First stop band for sound in a laminate of six layers

Longitudinal waves cross an infinite laminate of period 1, obeying −(p u′)′ = λ w u with λ = (2πν)². Its layers have thicknesses d = 0.2, 0.1, 0.15, 0.05, 0.45 and 0.05, moduli p = 2, 20, 2, 5, 10 and 10, and densities w = 5, 1.5, 2, 1.5, 1.5 and 8. Bound the frequencies ν₁ and ν₂ at the edges of the first gap.

Bounds are rounded outwards (lower ones down, upper ones up). Percentages come from the printed numbers, and those after “at least” are rounded down.

The edges are the two lowest antiperiodic eigenvalues λⱼ = 1/xⱼ, and by Hadamard's theorem the period's transfer matrix has (2 + tr T)/4 = Π(1 − λxⱼ). A layer with r = d/p, m = wd and φ² = λrm multiplies (u, pu′) by [[cos φ, r sin φ/φ], [−λm sin φ/φ, cos φ]]. The running product T is a power series with exact rational coefficients, shown here cut short and rounded:

through layer | r | m | T₁₁ | T₁₂ | T₂₁ | T₂₂
1 | 0.1 | 1 | 1 − 0.05λ + 0.00041667λ² | 0.1 − 0.0016667λ | −λ + 0.016667λ² | 1 − 0.05λ + 0.00041667λ²
2 | 0.005 | 0.15 | 1 − 0.055375λ + 0.00051940λ² | 0.105 − 0.0019548λ | −1.15λ + 0.024560λ² | 1 − 0.065375λ + 0.00068732λ²
3 | 0.075 | 0.3 | 1 − 0.152875λ + 0.0033289λ² | 0.18 − 0.0083204λ | −1.45λ + 0.055235λ² | 1 − 0.108125λ + 0.0021484λ²
4 | 0.01 | 0.075 | 1 − 0.16775λ + 0.0039404λ² | 0.19 − 0.0094704λ | −1.525λ + 0.067254λ² | 1 − 0.122λ + 0.0028147λ²
5 | 0.045 | 0.675 | 1 − 0.25156λ + 0.0099004λ² | 0.235 − 0.018074λ | −2.2λ + 0.20706λ² | 1 − 0.26544λ + 0.011748λ²
6 | 0.005 | 0.4 | 1 − 0.26356λ + 0.011191λ² | 0.24 − 0.019638λ | −2.6λ + 0.31002λ² | 1 − 0.36044λ + 0.019274λ²

The full, unrounded product has
(2 + tr T)/4 ≈ 1 − 0.156 λ + 0.007616371 λ² − 0.0001452425 λ³ + 1.467416×10⁻⁶ λ⁴ − 9.155656×10⁻⁹ λ⁵ + …

The xⱼ are the Green's operator's eigenvalues, all positive, and Newton's identities give its traces sₙ = Σ xⱼⁿ:
s₁ = Σr Σm/4 = 0.24×2.6/4 = 0.156
s₂ ≈ 0.156 s₁ − 0.007616371 × 2 ≈ 0.009103258
s₃ ≈ 0.156 s₂ − 0.007616371 s₁ + 0.0001452425 × 3 ≈ 0.0006676819
s₄ ≈ 0.156 s₃ − 0.007616371 s₂ + 0.0001452425 s₁ − 1.467416×10⁻⁶ × 4 ≈ 5.161275×10⁻⁵
s₅ ≈ 0.156 s₄ − 0.007616371 s₃ + 0.0001452425 s₂ − 1.467416×10⁻⁶ s₁ + 9.155656×10⁻⁹ × 5 ≈ 4.105317×10⁻⁶

Since x₁ ≤ s₁, ν₁ ≥ 0.402 (Lyapunov, Krein). The ratio sₙ/sₙ₋₁ bounds x₁ from below, being a weighted mean of the xⱼ. Likewise the roots of (s₃ − xs₂)(s₅ − xs₄) = (s₄ − xs₃)² are Ritz values, and bound x₁ and x₂ from below. From these s₂ to s₅, x² − 0.121059x + 0.00320939 ≈ 0, so x₁ ≥ 0.081846 and x₂ ≥ 0.0392. Each leaves less of s₅ for the other: x₁⁵ + x₂⁵ ≤ s₅, with x₂ ≤ x₁, gives x₁ ≤ 0.083309 and x₂ ≤ 0.0534. The exact traces confirm all four. Without rounding, in terms of ν = 1/(2π√x), and ending at other traces, against a true gap of about 0.18637 (uncertified, from the roots of 2 + tr T):

last trace | ν₁ | ν₂ | share of the gap proved
1 | ≥ 0.402 | ≥ 0.569 | none
2 | [0.515, 0.659] | ≥ 0.612 | none
3 | [0.538, 0.588] | ≥ 0.624 | 19.3%
4 | [0.546, 0.569] | [0.643, 1.325] | 39.7%
5 | [0.5514, 0.5564] | [0.688, 0.804] | 70.6%
6 | [0.55292, 0.55341] | [0.727, 0.748] | 93.1%
7 | [0.553084, 0.553124] | [0.7375, 0.7407] | 98.9%
8 | [0.5530978, 0.5531011] | [0.73919, 0.73964] | 99.8%
9 | [0.5530989, 0.5530992] | [0.739432, 0.739498] | 99.98%

Nine traces take 26 ms and forbid 0.5530992 < ν < 0.739432, a band 29% as wide as its central frequency. By their upper bounds, the two edges supply at least 53% and 29% of s₁, and 85% and 14% of s₃. The travel time is Σ√(rm) ≈ 0.316 + 0.0274 + 0.150 + 0.0274 + 0.174 + 0.0447, so Bragg's condition gives ν ≈ 0.676, inside the gap.